Is there a gap in a qutrit chain with the moves 01 ↔ 10, 11 ↔ 20 and 12 ↔ 21?

Each site of an infinite chain has the states |0⟩, |1⟩, |2⟩, and H = Σhᵢ, where hᵢ acts on 2 consecutive sites as P₁ + P₂ + P₃, with orthogonal projectors on
P₁: 2|01⟩ − 3|10⟩
P₂: |11⟩ − 2|20⟩
P₃: 3|12⟩ − 2|21⟩
Bound Δ, the infimum of the positive spectrum over all finite defects and domain walls between zero-energy states.

All bounds are rounded outwards (lower ones down, upper ones up). The percentage width comes from the printed bounds, as does the percentage after “at least”, which is rounded down.

The moves conserve the count N(1) + 2N(2). Up to period 3, the repeating patterns on which no term acts are 0 and 2.

Upper bounds. H maps a finite defect in such patterns only to other shapes and positions of it, and any positive level among these is at least Δ (z is the Bloch phase per step, tried at ±1). A search of hundreds of defects for low levels gave this example:
- …000 1 000… only hops, in steps of 1. On it 13H = 13 − 6z − 6z⁻¹. At z = 1 this is 1/13.

On 3 sites, h₁+h₂ splits the strings on which it acts into connected classes:
001 010 100 (and 2 more with this spectrum): [[4,−6,0], [−6,13,−6], [0,−6,9]]/13, eigenvalues 0, 7/13, 19/13
011 020 101 110 200 (and 1 more with this spectrum): [[33,−26,−30,0,0], [−26,52,0,0,0], [−30,0,65,−30,0], [0,0,−30,58,−26], [0,0,0,−26,52]]/65, characteristic polynomial x(4225x⁴ − 16900x³ + 23605x² − 13410x + 2516), eigenvalues 0, 0.375, 0.852, 1.15, 1.63
111 120 201 210: [[26,−26,−26,0], [−26,97,0,−30], [−26,0,72,−30], [0,−30,−30,65]]/65, characteristic polynomial 4225x⁴ − 16900x³ + 20901x² − 8002x + 100, eigenvalues 0.0129, 0.719, 1.28, 1.99

Lower bounds. Let εₘ be the least nonzero level of m consecutive terms with open ends. Terms more than 1 apart commute, so their products are ≥ 0, and ‖h‖ ≤ 1. Squaring the block and adding its translates, as Knabe did, then gives Δ ≥ (mεₘ − 1)/(m − 1), which no length below makes positive. More flexibly, a semidefinite program makes Σᵢⱼhᵢhⱼ/(m − |i − j|) − γΣhᵢ/m + Y⊗1 − 1⊗Y ≥ 0 on the block, where Y acts on the excited states of m − 1 terms, within each class of strings that they connect. Over all translates Y cancels and only distant products are missing, so H² ≥ γH and Δ ≥ γ.
m | largest matrix | εₘ ≥ | in the class of | unknowns in Y | γ | seconds
2 | 5 | 0.0129 | 111 | 3 | fails (≈ −0.58) | 0.02
3 | 12 | 0.00949 | 0111 | 39 | 0.0387 | 0.08
4 | 30 | 0.00817 | 00111 | 333 | 0.0769230 | 0.3
5 | 76 | 0.00763 | 000111 | – | not run | 0.06
6 | 196 | 0.00740 | 0000111 | – | not run | 0.2

What mattered at m = 4. Each version of that inequality is limited by a worst block state (uncertified), whose products at distance 0, 1, … add up to about the best γ, in units of its energy. With Y = 0 it has 1, 8, 51, 40% of its energy on successive terms (averaged over degenerate states), whereas Y forces equal shares.
version | % of its energy in the leading parts of h | products by distance | γ
Y = 0 | P₃: 44, P₂: 32, P₁: 24 | 1.000, −1.358, 0.064, 0.003 | none
no products beyond distance 1 | P₃: 58, P₁: 29, P₂: 13 | 1.0000, −0.9982 | 0.00178
full | P₃: 52, P₁: 48 | 1.0000, −0.9231, ≈0, ≈0 | 0.0769230

So 0.0769230 ≤ Δ ≤ 1/13, a width of under 0.001% of the upper bound. The level ε₆ ≤ 0.00741, with ≈0, <1, 1, 8, 51, 40% of its energy on successive terms (averaged over its degenerate states), lies at least 90% below Δ: the ends put it inside the bulk gap.